Cutting a C₂₃H₁₇ radical with four hexagons into fragments: lower bounds in the Hubbard model

The molecule is C₂₃H₁₇, with the SMILES [CH2]C=C1C=CC2=C3C(=CC=C2C=CC2=CC=CC=C2)C=CC=C13. Its 23 carbons, numbered in that order, have one π orbital each, and the 26 bonds are 1–2–…–19, 20–21–22–23, 3–23, 6–11, 7–23, 8–20 and 14–19. The Hamiltonian is H = −t Σ hᵢⱼ + U Σ nᵢ↑nᵢ↓, where hᵢⱼ = Σσ (c†ᵢσ cⱼσ + h.c.) hops along a bond. Here t = 1 and U = 2, so energies are in units of t.

We bound E₀, the lowest energy of this finite lattice model with 23 π electrons, using interacting pieces of at most six atoms.

Bounds are rounded outwards (lower ones down, upper ones up), unless marked “about”. Gaps and percentages come from the printed numbers.

From above, the best determinant found gives −19.924 and a matrix-product state of bond dimension 300 gives E₀ ≤ −21.365, with a hopping energy of −29.7. For a lower bound, put xᵢ = nᵢ − 1 and qᵢ = xᵢ²/2. Since Σxᵢ = 0, the on-site terms equal 2Σqᵢ. If H is cut into pieces, E₀ is at least the sum of their lowest eigenvalues, each taken over all electron numbers N and spins S (Anderson's bound).

Start with the bonds. Each term is shared equally among those of the 26 pieces that contain it. Like pieces share a row.

piece | how many | N, S | energy ≥
−h₁₂ + 2q₁ + q₂ | 1 | 2, 0 | −1.3861
−h₂₃ + q₂ + (2/3)q₃ | 11 | 2, 0 | −1.6263
−h₃,₂₃ + (2/3)(q₃ + q₂₃) | 5 | 2, 0 | −1.6943
−h₄₅ + q₄ + q₅ | 9 | 2, 0 | −1.5616

So E₀ ≥ −1.3861 − 11×1.6263 − 5×1.6943 − 9×1.5616 = −41.8013. The pieces' ground states disagree: ⟨q₂⟩ is 0.162 in {1, 2} but 0.199 in {2, 3} (the symmetry-averaged trial state has 0.167). Moving a little of a term to the piece where it contributes the higher energy raises the sum.

The next table tunes the shares, then adds a free-electron piece that spans the whole graph (its minimum is −Σ|one-electron levels|), and then lets overlapping pieces trade terms Sᵢ·Sⱼ, xᵢxⱼ and longer hops that cancel in the sum. A piece that lies inside a larger one is dropped. A linking piece is a bond that those rings miss, with its neighbours if that makes at most six.

pieces | how many | atoms in each | equal | tuned | free piece | trades | gap/hopping energy | seconds
bonds | 26 | 2 | −41.81 | −41.76 | −28.37 | −28.37 | 24% | 4.0
stars (an atom and its neighbours) | 22 | 3–4 | −26.28 | −24.34 | −24.20 | −24.09 | 9.2% | 7.1
connected triples | 36 | 3 | −28.79 | −27.11 | −25.12 | −25.06 | 12% | 15
hexagons with linking pieces | 8 | 4–6 | −25.14 | −24.21 | −23.53 | −23.09 | 5.8% | 23
connected sets of four | 58 | 4 | −29.12 | −23.99 | −23.87 | −23.03 | 5.6% | 80
bonds with all their neighbours | 25 | 4–6 | −26.54 | −23.82 | −23.69 | −22.46 | 3.7% | 75

For the bonds with all their neighbours, the three steps remove 53%, 3% and 24% of the equal shares' gap. The connected sets of four end above the hexagons with linking pieces, although the latter have up to six atoms. Without the free piece, the tuned bonds do worse than simply dropping U, which gives about −31.27.

Here is a whole certificate on the hexagons with linking pieces, with the shares from the column “free piece” rounded. One piece is left with no terms. A piece's slack is its mean in the trial state less its bound.

piece | copies | N, S | energy ≥ | slack
−0.9(h₁₂ + h₂₃) − 0.4(h₃₄ + h₃,₂₃) + 2(q₁ + q₂) + 1.9q₃ − 0.2q₄ + 0.6q₂₃ | 1 | 5, 1/2 | −2.193 | 0.203
−0.4(h₃₄ + h₆₇) − 0.9h₄₅ − 0.6h₅₆ − 0.1h₇,₂₃ + 0.1q₃ + 2.2q₄ + 2q₅ + 1.6q₆ + 1.1q₇ | 1 | 6, 0 | −1.842 | 0.357
−0.2h₇₈ − 0.5h₈₉ − 0.8h₉,₁₀ − 0.3h₁₀,₁₁ + 0.4q₇ + 1.1q₈ + 2(q₉ + q₁₀) + 0.1q₁₁ | 1 | 5, 1/2 | −1.359 | 0.267
−0.4(h₆,₁₁ + h₁₀,₁₁ + h₁₂,₁₃) − 0.7h₁₁,₁₂ + 0.4q₆ + 1.9q₁₁ + 1.8q₁₂ + 0.3q₁₃ | 1 | 5, 1/2 | −1.500 | 0.254
−0.1h₇₈ − 0.2h₇,₂₃ − 0.5h₈,₂₀ − 0.9(h₂₀,₂₁ + h₂₁,₂₂) − 0.6h₂₂,₂₃ + 0.5q₇ + 0.9q₈ + 2(q₂₀ + q₂₁ + q₂₂) + 1.4q₂₃ | 1 | 6, 0 | −2.510 | 0.345
−0.3h₁₂,₁₃ − 0.8h₁₃,₁₄ − 0.6(h₁₄,₁₅ + h₁₄,₁₉) + 0.2q₁₂ + 1.7q₁₃ + 2.2q₁₄ + 0.1(q₁₅ + q₁₉) | 1 | 5, 1/2 | −1.907 | 0.216
−0.3(h₁₄,₁₅ + h₁₄,₁₉) − 0.9(h₁₅,₁₆ + h₁₈,₁₉) − (h₁₆,₁₇ + h₁₇,₁₈) − 0.2q₁₄ + 1.9(q₁₅ + q₁₉) + 2(q₁₆ + q₁₇ + q₁₈) | 1 | 6, 0 | −3.867 | 0.103
−0.1(h₁₂ + h₂₃ + h₄₅ + h₁₄,₁₅ + h₁₄,₁₉ + h₁₅,₁₆ + h₁₈,₁₉ + h₂₀,₂₁ + h₂₁,₂₂) − 0.2(h₃₄ + h₉,₁₀ + h₁₃,₁₄) − 0.6(h₃,₂₃ + h₆₇ + h₆,₁₁) − 0.4(h₅₆ + h₂₂,₂₃) − 0.7(h₇₈ + h₇,₂₃) − 0.5(h₈₉ + h₈,₂₀) − 0.3(h₁₀,₁₁ + h₁₁,₁₂ + h₁₂,₁₃) | 1 | free | −8.488 | 0.556

So E₀ ≥ −2.193 − 1.842 − 1.359 − 1.500 − 2.510 − 1.907 − 3.867 − 8.488 = −23.666. The slacks add up to 2.301, which is this certificate's gap, and 24% of that lies in the free piece. The best entry in the table of all the cuts gives −22.46 ≤ E₀ ≤ −21.365.